Band bottom of a simple cubic array of quantum dots with space group Pm3̄m

A particle in the infinite continuum has H = −∇²/(4π²) + V. The cell is spanned by perpendicular vectors of length 1. With centres in fractional coordinates, V = −0.6 in a ball of radius 0.31 centred at (0, 0, 0); and V = 0 elsewhere. Bound its least energy E₀.

Bounds are rounded outwards (lower ones down, upper ones up), and each term in a sum's upper bound is rounded up. Percentage widths come from the printed numbers.

The balls fill f = (4π/3)×0.31³ ≈ 0.124788 of the cell. So ⟨V⟩ ≈ −0.074873, its variance is σ² ≈ 0.039318, and −0.6 ≤ E₀ ≤ −0.0748. Wave vectors are listed in the reciprocal basis, so exp(2πi G·r) is periodic for integers G = (h, j, l), and |G|² = h² + j² + l². The ground state is periodic, and every wave but the constant has kinetic energy t = |G|² ≥ 1. Temple's bound is ⟨V⟩ − σ²/(1 − 0.6 − ⟨V⟩) ≥ −0.1577. Capping all those t at 1 lowers H to 1 + V minus the projector on the constant. So E is a lower bound if 1 + V − E is positive, with harmonic mean at least 1. At E = −0.139 that mean is 1/(0.124788/0.539 + 0.875212/1.139) ≈ 1.00008.

The Fourier coefficients are V(G) = V f F S, where F = 3(sin x − x cos x)/x³ at x = 2π|G| × radius, and S is the mean of exp(−2πi G·r) over the centres. Let w sum |V(G)|² over a set of equivalent G, so that by Parseval the w total σ². Off the constant, H ≥ t − 0.6, so by the Schur complement any E below 0.4 with Σ w/(t − 0.6 − E) ≤ ⟨V⟩ − E is a lower bound. Try E = −0.1142, with F and w calculated from unrounded values:

G | count | t | x | F | S | w | w/(t − 0.4858) ≤
(1, 0, 0) | 6 | 1 | 1.95 | 0.669 | 1 | 0.015034 | 0.02924
(1, 1, 0) | 12 | 2 | 2.75 | 0.420 | 1 | 0.01188 | 0.00785
(1, 1, 1) | 8 | 3 | 3.37 | 0.239 | 1 | 0.002552 | 0.00102
(2, 0, 0) | 6 | 4 | 3.90 | 0.109 | 1 | 0.000402 | 0.00012
(2, 1, 0) | 24 | 5 | 4.36 | 0.021 | 1 | 6.07×10⁻⁵ | 0.00002
(2, 1, 1) | 24 | 6 | 4.77 | −0.035 | 1 | 0.000168 | 0.00004
(2, 2, 0) | 12 | 8 | 5.51 | −0.083 | 1 | 0.000466 | 0.00007
(3, 0, 0) | 6 | 9 | 5.84 | −0.086 | 1 | 0.000248 | 0.00003
(2, 2, 1) | 24 | 9 | 5.84 | −0.086 | 1 | 0.000993 | 0.00012

The remaining 0.00751, or 19% of σ², has t ≥ 10 and adds at most 0.00079. The total, 0.03930, is under ⟨V⟩ − E ≥ 0.03932, so E₀ ≥ −0.1142, which beats −0.139.

In real space, cut out a ball of radius 0.5 around each dot, with a free (Neumann) wall, which can only lower the energy. These don't overlap, and H ≥ 0 between them. At E = −0.1712 the radial solution sin(qr)/r has q ≈ 4.114, no node, and u′/u ≈ −1.974 at r = 0.31. The outer solution, with decay rate 2.600 and no slope at the wall, has the lower value −1.975 there. Joined, they make a positive u with Hu ≥ Eu, so E₀ ≥ −0.1712, which is no better than −0.1142.

Now keep all waves below t = Λ, and write [g] for a function's matrix in them. Schur's bound subtracts ([V²] − [V]²)/(Λ − 0.6 − E) from [V]. Capping the kinetic energy at Λ replaces [V] by [1/(Λ + V − E)]⁻¹ − Λ + E, since a positive g is at least [1/g]⁻¹. Either way, E is a lower bound if t plus that matrix has no eigenvalue below E.

waves | Λ | Ritz (upper) | Schur | capped | width/(⟨V⟩ − E₀) | time
1 | 1 | −0.074 | −0.147 | −0.139 | 220% | 4 ms
19 | 3 | −0.1016 | −0.1099 | −0.1088 | 24% | 5 ms
57 | 6 | −0.1038 | −0.1062 | −0.1061 | 7.8% | 9 ms
147 | 11 | −0.10421 | −0.10515 | −0.10512 | 3.1% | 33 ms
389 | 21 | −0.10440 | −0.10477 | −0.10476 | 1.2% | 0.2 s
1021 | 40 | −0.10448 | −0.10462 | −0.10462 | 0.47% | 2.6 s

So −0.10462 ≤ E₀ ≤ −0.10448. The table's percentages take ⟨V⟩ − E₀ as 0.029607. From 147 waves on, the width falls about as Λ^−1.4. The Ritz state has kinetic energy 0.038, and 24% of its weight in the balls, which fill 12%.

Second-order perturbation theory has Σw/t ≈ 0.01503 + 0.00594 + 0.00085 + 0.00010 + 0.00001 + 0.00003 + 0.00006 + 0.00003 + 0.00011, plus at most 0.00076. Its energy, in [−0.0978, −0.0970], is provably too high.

At other strengths:

V scaled by | ⟨V⟩ | capped, one wave | E₀ from 389 waves
−1 | 0.0749 | 0.0482 | [0.05716, 0.05734]
0.25 | −0.0187 | −0.0215 | [−0.02023, −0.02021]
1 | −0.0749 | −0.1390 | [−0.10476, −0.10440]
4 | −0.2995 | −1.5886 | [−1.0654, −1.0572]